A two-dimensional acceptor with heavy–light hole mixing

In effective atomic units H = ½p² + 0.25[(p_x² − p_y²)σ_x + 2p_xp_yσ_y] − ½σ_z − 1/r, with Pauli matrices σ for the two hole subbands. Enclose E, the second level with F_z = L_z + σ_z = 2, in the 2D continuum.

Bounds are rounded outwards (lower ones down, upper ones up), and each ε up to which W ≥ 0 is proved is rounded down. Gaps and percentages come from the printed numbers.

The bands' inverse masses are 0.5 and 1.5. At p = 0 the states σ_z = 1, −1 have energies −0.5 and 0.5, so the lowest edge is E₀ = −0.5. The kinetic energy is ½p·Gp for a 4×4 matrix G, whose symmetric choice has eigenvalues 0, 1 (×2) and 2. The momenta commute, so ½iε_abσ_z can be added to G_ab for free, which makes them 0.5 (×3) and 2.5.

The kinetic energy is at least 0.25p², and the sector's second Coulomb level has n = 5/2, so E ≥ −1/(2·0.5·2.5²) − 0.5 ≥ −0.66000.

To prove E ≥ ε, show that H − ε has at most one negative eigenvalue. For a share t of the kinetic energy, write H − ε = [t(p² + λ²)/2 − 1/r] + W. The bracket is diagonal in the Sturmians, which are Coulomb functions with the common exponent λ and ⟨1/r⟩ = 1. Its entries are tλn − 1, with n = radial nodes + |m| + ½, so only the first few are negative. W is a sum of squares ‖Xψ‖². Projecting each Xψ on a few Sturmians can only lower it, and leaves a finite matrix (Bazley–Fox).

Take t = 0.49, λ = 0.71 and ε = −0.62351, so that W = ½p·(G − 0.49)p + diag(0.0000055, 1.0000055). Drop the last term, which is positive. Let c₁ to c₈ be ψ's coefficients on (n, m, spin) = (3/2, 1, ↑), (5/2, 1, ↑), (7/2, 1, ↑), (7/2, 3, ↓), (9/2, 1, ↑), (9/2, 3, ↓), (11/2, 1, ↑), (11/2, 3, ↓). The bracket is nonnegative on all others, and on these it gives
  −0.47815c₁² − 0.13025c₂² + 0.21765c₃² + 0.21765c₄² + 0.56555c₅² + 0.56555c₆² + 0.91345c₇² + 0.91345c₈².
Projected on n ≤ 9/2, the term in p·(G − t)p adds
  0.2639(c₁ + 0.5101c₂ − 0.1664c₃ − 1.489c₄ − 0.2762c₅ − 0.7235c₆ − 0.1503c₇ − 0.3216c₈)²
  + 0.3199(c₂ + 0.4741c₃ + 0.1200c₄ − 0.5415c₅ − 1.418c₆ − 0.2947c₇ − 0.6304c₈)²
  + 0.3035(c₃ + 0.2531c₄ + 0.01319c₅ + 0.004889c₆ − 0.6217c₇ − 1.330c₈)²
  + 0.02392(c₄ + 0.2907c₆ − 0.04364c₈)²
  + 0.009251(c₅ + (50√7/357)c₆ + (√6/3)c₇ + 0.7411c₈)²
  + 0.02163(c₆ + (1/2)c₈)²
  + 0.001775(c₇)²
  + 0.01577(c₈)².
The sum has the diagonal −0.214, 0.258, 0.600, 0.851, 0.689, 1.37, 1.07, 1.63. Eliminating c₈ down to c₁ gives the pivots 1.63, 1.01, 1.28, 0.620, 0.804, 0.399, 0.0090, −0.458. With only one negative pivot, E ≥ −0.62351.

Now every square is projected on n ≤ N + 1. The upper bound is Rayleigh–Ritz's on n ≤ N, with its own λ, and both are checked in interval arithmetic.
N | functions | λ | t | lower | upper | gap/binding | seconds, given λ
5/2 | 2 | 0.7 | 0.49 | −0.624 | −0.5800 | 0.50 | 0.03
7/2 | 4 | 0.65 | 0.49 | −0.605 | −0.5803 | 0.28 | 0.02
11/2 | 8 | 0.8 | 0.28 | −0.5910 | −0.5867 | 0.049 | 0.03
15/2 | 12 | 0.8 | 0.27 | −0.58918 | −0.58825 | 0.011 | 0.03
21/2 | 18 | 1 | 0.17 | −0.588645 | −0.588506 | 0.0016 | 0.03
29/2 | 26 | 1.2 | 0.12 | −0.588567 | −0.5885458 | 2.4e-4 | 0.03
41/2 | 38 | 1.5 | 0.078 | −0.5885532 | −0.58855050 | 3.0e-5 | 0.03
57/2 | 54 | 2 | 0.044 | −0.58855155 | −0.58855104 | 5.8e-6 | 0.04
81/2 | 78 | 2.5 | 0.028 | −0.588551152 | −0.588551100 | 5.9e-7 | 0.06
The binding energy obeys 0.088551100 ≤ E₀ − E ≤ 0.088551152, and relative gaps use its lower end. The earlier lower bounds fall short of the best upper one by 81% (heaviest mass) and 39% (the worked projection).

At N = 41/2 and λ = 1.5, a small t leaves more Sturmians with tλn < 1, and a large t makes W ≥ 0 fail sooner:
t | 1/(tλ) | W ≥ 0 is proved up to ε = | lower
0.008 | 83.3 | −0.50900 | none found
0.02 | 33.3 | −0.52250 | none found
0.04 | 16.7 | −0.54500 | −0.5885536
0.078 | 8.55 | −0.58775 | −0.5885532
0.15 | 4.44 | −0.66875 | −0.6688

The best Ritz function's moments (uncertified) are ⟨1/r⟩ ≈ 0.191, ⟨r⟩ ≈ 7.95, ⟨p²⟩ ≈ 0.238 and ⟨σ_z⟩ ≈ 0.986. The weights of abs(m) = 1 and 3 are 0.9931 and 0.0069.

Other levels, bounded the same way:
sector | level | lower | upper | level − E ≥ | ≤
F_z = 1 | 1 | −2.96637 | −2.96604 | −2.37782 | −2.37748
F_z = 0 | 1 | −0.761655 | −0.761642 | −0.173104 | −0.173090
F_z = −1 | 1 | −2.11546 | −2.11499 | −1.52691 | −1.52643
F_z = 2 | 1 | −0.745966 | −0.745964 | −0.157415 | −0.157412

Varying the coefficient of −σ_z:
coefficient of −σ_z | E₀ | binding at least | at most
0 | 0 | 0.116463 | 0.116466
0.25 | −0.25 | 0.094165 | 0.094169
0.5 | −0.5 | 0.088551 | 0.088552
1 | −1 | 0.084733 | 0.084736
2 | −2 | 0.082508 | 0.082511